Free energy of the spin-½ Heisenberg antiferromagnet on the edge-decorated diamond lattice with two types of bond at T = 4

The infinite edge-decorated diamond lattice has sites A to F in each cell (x,y,z). With a bare letter meaning cell 0, the bonds of type 1 are the translates of A–B, A–F(0,0,−1), B–C, B–D, C–F(0,−1,0) and D–F; those of type 2 are the translates of B–E(−1,0,0) and E–F. Each site has Pauli matrices σ = (X, Y, Z), and H is the sum of σᵢ·σⱼ over bonds of type 1 and (1/4) σᵢ·σⱼ over bonds of type 2. Bound f = −T ln tr e^(−H/T) per site.

Bounds are rounded outwards (lower ones down, upper ones up). Gaps and their scale Δ come from the printed numbers, and Δ is rounded up.

Cover the lattice with copies of a tile of N sites. The product of their Gibbs states gives Nf ≤ −T ln tr e^(−H_tile/T) + ⟨cut bonds⟩ (Gibbs–Bogoliubov). For a lower bound, put bonds related by H's symmetries in one class, and divide each coupling in the tile by the share of its class that the tiles keep. H is then the mean of that tiling's symmetric images, and as f is concave in H, Nf is at least the scaled tile's free energy.

The tile 1 = A, 2 = B, 3 = C, 4 = D, 5 = E, 6 = F has these levels.
total spin 0: the characteristic polynomial has the factor 64E³ + 528E² + 44E − 2861, and the levels are −7.322, (−9 − 2√21)/4, −2.978, (−9 + 2√21)/4, 2.050
total spin 1: −7.529, −4.691, −3.850, −2.171, −0.876, −0.089, 1.689, 1.730, 3.037
total spin 2: the characteristic polynomial has the factor 256E⁴ − 512E³ − 4576E² + 9024E + 6229, and the levels are −4.101, −0.549, 9/4, 2.819, 3.832
total spin 3: 17/4
With them unrounded, the trace is 3e^(1.88) + e^(1.83) + 3e^(1.17) + e^(1.14) + 5e^(1.03) + … ≈ 96.91, and the cut bonds average zero, so f ≤ −3.0491. Scaling 1–2, 2–3, 2–4, 4–6 by 3/2 and 5–6 by 2 makes the trace 3e^(2.85) + e^(2.74) + 3e^(1.79) + e^(1.78) + 5e^(1.51) + … ≈ 161.9, so f ≥ −3.3914.

These are the bounds from the tiles found to keep the most squared coupling, with times that leave out that search.
N | bonds kept | f ≥ | f ≤ | time
6 | 5 of 8 | −3.3914 | −3.0491 | 0.01 s
12 | 11 of 16 | −3.3285 | −3.0831 | 2 s

Now order the sites by z, then y, then x, then letter. Give each a shield, a few earlier sites, and let h be its bonds to earlier sites. By strong subadditivity, f is at least the mean over sites of ⟨h⟩ − T[S(site and shield) − S(shield)]. Each term alone is at least −T ln λmax(R), where R is e^(−h/T) traced over the site.
A has the earlier neighbour F(0,0,−1), and R = 2.227. Its shield then grows by F(0,−1,0), E(−1,0,0), F(0,1,−1), F(1,−1,0), F(1,0,−1).
B has the earlier neighbours A, E(−1,0,0), and R has eigenvalues 2.133, 2.275 (×3). Its shield then grows by F(0,−1,0), F(0,1,−1), F(1,−1,0), F(1,0,−1).
C has the earlier neighbours B, F(0,−1,0), and R has eigenvalues 2.000, 2.621 (×3).
D has the earlier neighbour B, and R = 2.227. Its shield then grows by F(0,1,−1), F(1,−1,0), F(1,0,−1), F(0,2,−1), F(0,−1,0).
E has no earlier neighbour, and R = 2.000. Its shield then grows by D, F(1,−1,0), F(1,0,−1), F(0,1,−1), F(1,1,−1), F(0,2,−1).
F has the earlier neighbours E, D, and R has eigenvalues 2.133, 2.275 (×3). Its shield then grows by F(0,1,−1), F(0,−1,0), F(0,2,−1), F(−1,0,0).
So −(2/3) ln(2.227 × 2.275 × 2.621 × 2.227 × 2.000 × 2.275) gives f ≥ −3.27. The Markov entropy decomposition instead minimizes that mean over density matrices that agree wherever their images under H's symmetries overlap, with shields grown to k sites. Its gap to the best tiling's f ≤ −3.0831 is given relative to Δ = 0.433, the most that the best lower bound lets f lie below −T ln 2.
k | unknown averages | f ≥ | gap/Δ | time
1 | 4 | −3.2441 | 37% | 0.2 s
2 | 10 | −3.2441 | 37% | 0.2 s
3 | 32 | −3.2058 | 28% | 0.3 s
4 | 102 | −3.2058 | 28% | 0.8 s
5 | 446 | −3.2058 | 28% | 3 s
6 | 1639 | −3.2055 | 28% | 24 s

These are some uncertified averages in the density matrices that attain those bounds, with a dash where none of them holds the sites.
average | k = 1 | k = 2 | k = 6
⟨XX⟩ on A, B | −0.320 | −0.320 | −0.294
⟨XX⟩ on B, E(−1,0,0) | −0.067 | −0.067 | −0.063
⟨ZZ⟩ on A, F(0,−1,0) | – | 0 | −0.016
⟨ZZ⟩ on F(0,0,−1), F(0,−1,0) | – | 0 | 0.004
⟨ZZ⟩ on A, E(−1,0,0) | 0.032 | 0.032 | 0.015
⟨ZZ⟩ on B, F(0,−1,0) | 0.333 | 0.333 | 0.061
⟨ZZ⟩ on D, F(0,1,−1) | – | 0 | −0.001
⟨ZZ⟩ on B, F(0,1,−1) | – | 0 | 0.0005
⟨ZZ⟩ on E, F(1,−1,0) | – | 0 | −0.004

For comparison, the high-temperature series −T ln 2 − (49/32)T⁻¹ − (193/192)T⁻² + (1857/1024)T⁻³ is no bound. It is set beside the bounds on f here.
T | k = 4 ≥ | tiles ≤ | series
16 | −11.190 | −11.164 | −11.190
8 | −5.752 | −5.697 | −5.749
4 | −3.206 | −3.083 | −3.190
2 | −2.264 | −1.970 | −2.177
1 | −2.076 | −1.587 | −1.416